A ground-state mean from energy bounds: a multi-spin Ising model in a transverse field on a strip of three triangles

Each site has a spin ½ with Pauli matrices X, Y, Z, and a string is a product of these. Enclose ⟨O⟩ in any ground state, for
  (a) H = Z₁Z₂Z₃ + 3Z₂Z₃Z₄ + Z₃Z₄Z₅ − X₁ − 3X₂ − 3X₃ − 3X₄ − X₅
    O = X₁ + X₂ + X₃ + X₄ + X₅
  (b) H = Z₁Z₂Z₃ + Z₂Z₃Z₄ + Z₃Z₄Z₅ − X₁ − X₂ − X₃ − X₄ − X₅
    O = −Z₂Z₃Z₄
  (c) H = 2Z₁Z₂Z₃ + 2Z₂Z₃Z₄ + 2Z₃Z₄Z₅ − 3X₁ − 2X₂ − 3X₃ − 2X₄ − 3X₅
    O = −Z₁Z₂Z₃ − Z₂Z₃Z₄ − Z₃Z₄Z₅

Bounds are rounded outwards (lower ones down, upper ones up). Percentages come from the rounded numbers as printed.

(a) For an upper bound, start from the state with X₁ = X₂ = X₃ = X₄ = X₅ = 1. With c = cos θ and s = sin θ, U = exp(iθG/2) has U†PU = cP + i·sPG if P anticommutes with G. Apply U for
  G = Z₂Z₃Y₄, c₁ = 24/25, s₁ = −7/25
Only products of the fixed strings have nonzero means in the starting state, so ⟨Z₁Z₂Z₃⟩ = ⟨Z₃Z₄Z₅⟩ = 0, ⟨Z₂Z₃Z₄⟩ = s₁ = −7/25, ⟨X₁⟩ = ⟨X₅⟩ = 1, ⟨X₂⟩ = ⟨X₃⟩ = ⟨X₄⟩ = c₁ = 24/25. This gives ⟨H⟩ = 3·(−7/25) − 1 − 3·(24/25) − 3·(24/25) − 3·(24/25) − 1 = −11.48.

If K = H + λO has ⟨K⟩ ≥ L in every state, then in a ground state λ⟨O⟩ is at least L minus the trial energy.

For λ = 1, K = Z₁Z₂Z₃ + 3Z₂Z₃Z₄ + Z₃Z₄Z₅ − 2X₂ − 2X₃ − 2X₄. On any set of mutually anticommuting strings P, Σ⟨P⟩² ≤ 1, because the operator Σ⟨P⟩P has the mean Σ⟨P⟩² and squares to that same number. These inequalities can be added with weights. The weighted sets
  1 × {Z₁Z₂Z₃, X₂}
  2 × {Z₁Z₂Z₃, X₃}
  4 × {Z₂Z₃Z₄, X₂}
  5 × {Z₂Z₃Z₄, X₄}
  3 × {Z₃Z₄Z₅, X₃}
add up to 3⟨Z₁Z₂Z₃⟩² + 9⟨Z₂Z₃Z₄⟩² + 3⟨Z₃Z₄Z₅⟩² + 5⟨X₂⟩² + 5⟨X₃⟩² + 5⟨X₄⟩² ≤ 15. By Cauchy–Schwarz, with each squared coupling divided by its coefficient in that sum,
  ⟨K⟩² ≤ 15·(1/3 + 9/9 + 1/3 + 4/5 + 4/5 + 4/5) = 61,
so ⟨O⟩ ≥ (−√61 + 11.48) ≥ 3.669.

For λ = −4, K = Z₁Z₂Z₃ + 3Z₂Z₃Z₄ + Z₃Z₄Z₅ − 5X₁ − 7X₂ − 7X₃ − 7X₄ − 5X₅. The weighted sets
  5 × {Z₁Z₂Z₃, X₁}
  1 × {Z₁Z₂Z₃, X₃}
  7 × {Z₂Z₃Z₄, X₂}
  5 × {Z₂Z₃Z₄, X₃}
  7 × {Z₂Z₃Z₄, X₄}
  1 × {Z₃Z₄Z₅, X₃}
  5 × {Z₃Z₄Z₅, X₅}
add up to 6⟨Z₁Z₂Z₃⟩² + 19⟨Z₂Z₃Z₄⟩² + 6⟨Z₃Z₄Z₅⟩² + 5⟨X₁⟩² + 7⟨X₂⟩² + 7⟨X₃⟩² + 7⟨X₄⟩² + 5⟨X₅⟩² ≤ 31. By Cauchy–Schwarz,
  ⟨K⟩² ≤ 31·(1/6 + 9/19 + 1/6 + 25/5 + 49/7 + 49/7 + 49/7 + 25/5) = 56203/57,
so ⟨O⟩ ≤ (√(56203/57) − 11.48)/4 ≤ 4.981.

Hence 3.669 ≤ ⟨O⟩ ≤ 4.981, which is 13% of [−5, 5]. Numerically (uncertified) ⟨O⟩ ≈ 4.751.

(b) For an upper bound, start from the state with X₁ = X₂ = X₃ = X₄ = X₅ = 1. Apply U in turn for
  G = Y₃Z₄Z₅, c₁ = 24/25, s₁ = −7/25
  G = Y₂Z₃Z₄, c₂ = 24/25, s₂ = −7/25
  G = Y₁Z₂Z₃, c₃ = 24/25, s₃ = −7/25
Then ⟨Z₁Z₂Z₃⟩ = s₃ = −7/25, ⟨Z₂Z₃Z₄⟩ = s₂ = −7/25, ⟨Z₃Z₄Z₅⟩ = s₁ = −7/25, ⟨X₁⟩ = c₃ = 24/25, ⟨X₂⟩ = c₂c₃ = 576/625, ⟨X₃⟩ = c₁c₂c₃ = 13824/15625, ⟨X₄⟩ = c₁c₂ = 576/625, ⟨X₅⟩ = c₁ = 24/25. This gives ⟨H⟩ = −7/25 − 7/25 − 7/25 − 24/25 − 576/625 − 13824/15625 − 576/625 − 24/25 ≤ −5.4879.

For λ = 1, K = Z₁Z₂Z₃ + Z₃Z₄Z₅ − X₁ − X₂ − X₃ − X₄ − X₅. The weighted sets
  2 × {Z₁Z₂Z₃, X₁}
  2 × {Z₁Z₂Z₃, X₂}
  1 × {Z₁Z₂Z₃, X₃}
  1 × {Z₃Z₄Z₅, X₃}
  2 × {Z₃Z₄Z₅, X₄}
  2 × {Z₃Z₄Z₅, X₅}
add up to 5⟨Z₁Z₂Z₃⟩² + 5⟨Z₃Z₄Z₅⟩² + 2⟨X₁⟩² + 2⟨X₂⟩² + 2⟨X₃⟩² + 2⟨X₄⟩² + 2⟨X₅⟩² ≤ 10. By Cauchy–Schwarz,
  ⟨K⟩² ≤ 10·(1/5 + 1/5 + 1/2 + 1/2 + 1/2 + 1/2 + 1/2) = 29,
so ⟨O⟩ ≥ (−√29 + 5.4879) ≥ 0.102.

For λ = −3, K = Z₁Z₂Z₃ + 4Z₂Z₃Z₄ + Z₃Z₄Z₅ − X₁ − X₂ − X₃ − X₄ − X₅. The weighted sets
  4 × {Z₁Z₂Z₃, X₁}
  5 × {Z₂Z₃Z₄, X₂}
  5 × {Z₂Z₃Z₄, X₃}
  5 × {Z₂Z₃Z₄, X₄}
  4 × {Z₃Z₄Z₅, X₅}
add up to 4⟨Z₁Z₂Z₃⟩² + 15⟨Z₂Z₃Z₄⟩² + 4⟨Z₃Z₄Z₅⟩² + 4⟨X₁⟩² + 5⟨X₂⟩² + 5⟨X₃⟩² + 5⟨X₄⟩² + 4⟨X₅⟩² ≤ 23. By Cauchy–Schwarz,
  ⟨K⟩² ≤ 23·(1/4 + 16/15 + 1/4 + 1/4 + 1/5 + 1/5 + 1/5 + 1/4) = 184/3,
so ⟨O⟩ ≤ (√(184/3) − 5.4879)/3 ≤ 0.782.

Hence 0.102 ≤ ⟨O⟩ ≤ 0.782, which is 34% of [−1, 1]. Numerically ⟨O⟩ ≈ 0.379.

(c) For an upper bound, start from the state with X₁ = X₂ = X₃ = X₄ = X₅ = 1. Apply U in turn for
  G = Y₂Z₃Z₄, c₁ = 24/25, s₁ = −7/25
  G = Z₃Z₄Y₅, c₂ = 24/25, s₂ = −7/25
  G = Y₁Z₂Z₃, c₃ = 24/25, s₃ = −7/25
Then ⟨Z₁Z₂Z₃⟩ = s₃ = −7/25, ⟨Z₂Z₃Z₄⟩ = s₁ = −7/25, ⟨Z₃Z₄Z₅⟩ = s₂ = −7/25, ⟨X₁⟩ = c₃ = 24/25, ⟨X₂⟩ = c₁c₃ = 576/625, ⟨X₃⟩ = c₁c₂c₃ = 13824/15625, ⟨X₄⟩ = c₁c₂ = 576/625, ⟨X₅⟩ = c₂ = 24/25. This gives ⟨H⟩ = 2·(−7/25) + 2·(−7/25) + 2·(−7/25) − 3·(24/25) − 2·(576/625) − 3·(13824/15625) − 2·(576/625) − 3·(24/25) ≤ −13.7806.

For λ = 3/2, K = (1/2)Z₁Z₂Z₃ + (1/2)Z₂Z₃Z₄ + (1/2)Z₃Z₄Z₅ − 3X₁ − 2X₂ − 3X₃ − 2X₄ − 3X₅. The weighted sets
  4 × {Z₁Z₂Z₃, X₁}
  2 × {Z₁Z₂Z₃, X₃}
  3 × {Z₂Z₃Z₄, X₂}
  3 × {Z₂Z₃Z₄, X₄}
  2 × {Z₃Z₄Z₅, X₃}
  4 × {Z₃Z₄Z₅, X₅}
add up to 6⟨Z₁Z₂Z₃⟩² + 6⟨Z₂Z₃Z₄⟩² + 6⟨Z₃Z₄Z₅⟩² + 4⟨X₁⟩² + 3⟨X₂⟩² + 4⟨X₃⟩² + 3⟨X₄⟩² + 4⟨X₅⟩² ≤ 18. By Cauchy–Schwarz,
  ⟨K⟩² ≤ 18·((1/4)/6 + (1/4)/6 + (1/4)/6 + 9/4 + 4/3 + 9/4 + 4/3 + 9/4) = 687/4,
so ⟨O⟩ ≥ (−√(687/4) + 13.7806)/(3/2) ≥ 0.450.

For λ = −2, K = 4Z₁Z₂Z₃ + 4Z₂Z₃Z₄ + 4Z₃Z₄Z₅ − 3X₁ − 2X₂ − 3X₃ − 2X₄ − 3X₅. The weighted sets
  4 × {Z₁Z₂Z₃, X₁}
  2 × {Z₁Z₂Z₃, X₃}
  3 × {Z₂Z₃Z₄, X₂}
  3 × {Z₂Z₃Z₄, X₄}
  2 × {Z₃Z₄Z₅, X₃}
  4 × {Z₃Z₄Z₅, X₅}
add up to 6⟨Z₁Z₂Z₃⟩² + 6⟨Z₂Z₃Z₄⟩² + 6⟨Z₃Z₄Z₅⟩² + 4⟨X₁⟩² + 3⟨X₂⟩² + 4⟨X₃⟩² + 3⟨X₄⟩² + 4⟨X₅⟩² ≤ 18. By Cauchy–Schwarz,
  ⟨K⟩² ≤ 18·(16/6 + 16/6 + 16/6 + 9/4 + 4/3 + 9/4 + 4/3 + 9/4) = 627/2,
so ⟨O⟩ ≤ (√(627/2) − 13.7806)/2 ≤ 1.963.

Hence 0.450 ≤ ⟨O⟩ ≤ 1.963, which is 25% of [−3, 3]. Numerically ⟨O⟩ ≈ 0.838.